Sharing out the kinetic energy in H₆⁵⁺ as a piece of the face-centred cubic lattice

Nuclei 1–6, each of charge 1, are fixed at (0,0,0), (0,1,1), (1,0,1), (1,1,2), (1,2,1) and (2,1,1), in units of 1.5/√2. An electron in ℝ³, at distances r₁, …, r₆ from them, has H = −½Δ − 1/r₁ − … − 1/r₆ in atomic units. How well do fragments of fewer than 6 nuclei bound its ground energy E from below?

Bounds are rounded outwards (lower ones down, upper ones up). Gaps, and the percentages of them closed, come from the printed bounds.

The point group Cs makes the sites within {2,3} and {5,6} equivalent. The distances are
site | to 1 | to 2 | to 3 | to 4 | to 5 | to 6
1 | 0 | 1.5 | 1.5 | 2.60 | 2.60 | 2.60
2 | 1.5 | 0 | 1.5 | 1.5 | 1.5 | 2.12
4 | 2.60 | 1.5 | 1.5 | 0 | 1.5 | 1.5
5 | 2.60 | 1.5 | 2.12 | 1.5 | 0 | 1.5

If H is an average of Hamiltonians with charges on fewer sites, E is at least the average of their ground energies, since H's ground state is a trial state for each of these fragments. If each fragment's weight is shared among its images under Cs, it's enough to match the total charges 1 on {1}, 2 on {2,3}, 1 on {4} and 2 on {5,6}. Single atoms do best with charge 6 each and the weights 1/6, 1/3, 1/6 and 1/3, which gives E ≥ −18. For more sites, a search with linear programs picks weights, and charges in steps of 0.5. Beyond pairs it skips some sets of sites, favouring the most spread out. Pairs are certified in spheroidal coordinates, larger fragments by Birman–Schwinger.

With nearest-neighbour pairs:
−½Δ − 3/r₁ − 3/r₂ (sites 1.5 apart) ≥ −6.806, weight 1/3
−½Δ − 3/r₂ − 3/r₅ (sites 1.5 apart) ≥ −6.806, weight 1/3
−½Δ − 3/r₄ − 3/r₅ (sites 1.5 apart) ≥ −6.806, weight 1/3
The charges add up: (1/3)(3) = 1 on {1}; (1/3)(3) + (1/3)(3) = 2 on {2,3}; (1/3)(3) = 1 on {4}; (1/3)(3) + (1/3)(3) = 2 on {5,6}. So E ≥ −(1/3)(6.806) − (1/3)(6.806) − (1/3)(6.806) ≥ −6.806.

With all pairs:
−½Δ − 3/r₁ − 3/r₄ (sites 2.60 apart) ≥ −5.682, weight 1/3
−½Δ − 3/r₂ − 3/r₆ (sites 2.12 apart) ≥ −5.997, weight 2/3
The charges add up: (1/3)(3) = 1 on {1}; (2/3)(3) = 2 on {2,3}; (1/3)(3) = 1 on {4}; (2/3)(3) = 2 on {5,6}. So E ≥ −(1/3)(5.682) − (2/3)(5.997) ≥ −5.892.

With triples:
−½Δ − 2/r₁ − 1.5/r₄ − 1.5/r₅ (sites 2.60, 2.60, 1.5 apart) ≥ −3.272, weight 1/2
−½Δ − 2/r₂ − 2.5/r₃ − 2.5/r₅ (sites 1.5, 1.5, 2.12 apart) ≥ −6.055, weight 3/8
−½Δ − 2.5/r₂ − 2/r₄ − 2.5/r₆ (sites 1.5, 2.12, 1.5 apart) ≥ −6.055, weight 1/8
The charges add up: (1/2)(2) = 1 on {1}; (3/8)(4.5) + (1/8)(2.5) = 2 on {2,3}; (1/2)(1.5) + (1/8)(2) = 1 on {4}; (1/2)(1.5) + (3/8)(2.5) + (1/8)(2.5) = 2 on {5,6}. So E ≥ −(1/2)(3.272) − (3/8)(6.055) − (1/8)(6.055) ≥ −4.664.

With quadruples:
−½Δ − 1.5/r₁ − 1.5/r₂ − 1.5/r₄ − 1.5/r₆ (sites 1.5, 2.60, 2.60, 1.5, 2.12, 1.5 apart) ≥ −4.138, weight 2/3
−½Δ − 1.5/r₂ − 1.5/r₃ − 1.5/r₅ − 1.5/r₆ (sites 1.5, 1.5, 2.12, 2.12, 1.5, 1.5 apart) ≥ −4.434, weight 1/3
The charges add up: (2/3)(1.5) = 1 on {1}; (2/3)(1.5) + (1/3)(3) = 2 on {2,3}; (2/3)(1.5) = 1 on {4}; (2/3)(1.5) + (1/3)(3) = 2 on {5,6}. So E ≥ −(2/3)(4.138) − (1/3)(4.434) ≥ −4.237.

All 6 nuclei together, with 10 Sturmian shells each, give −4.0165 ≤ E ≤ −4.0107 in 2.6 s. Gaps are measured from −4.0107.
fragments | site sets tried | lower | gap/(−E) | previous gap closed | added time
atoms | 4 | −18 | 349% | – | –
nearest-neighbour pairs | 6 | −6.806 | 70% | 80% | 0.2 s
all pairs | 9 | −5.892 | 47% | 33% | 0.3 s
triples | 11 | −4.664 | 16% | 65% | 15 s
quadruples | 7 | −4.237 | 5.6% | 65% | 16 s

By weight, the chosen pairs are 2.28 apart, against 1.80 over all 15 pairs. Searching again without one pair and its equivalents takes −5.892 to −6.432 for {2,6} and −6.162 for {1,4}. The pair bound lets each fragment choose its own state, with these uncertified moments:
state | ⟨−½Δ⟩ | ⟨1/r⟩ at 1 | ⟨1/r⟩ at 2,3 | ⟨1/r⟩ at 4 | ⟨1/r⟩ at 5,6
{1,4}, charges 3, 3 | 4.36 | 1.67 | – | 1.67 | –
{2,6}, charges 3, 3 | 4.19 | – | 1.70 | – | 1.70
all 6 | 0.95 | 0.583 | 0.938 | 0.928 | 0.789
On average they pay 4.25 of kinetic energy for 10.1 of attraction, where the real state pays 0.95 for 5.0.

The nuclei repel by at least 8.764, so the −6.806 from nearest-neighbour pairs, unlike the atoms' bound, puts this geometry above −0.5, the energy of hydrogen and 5 distant bare nuclei.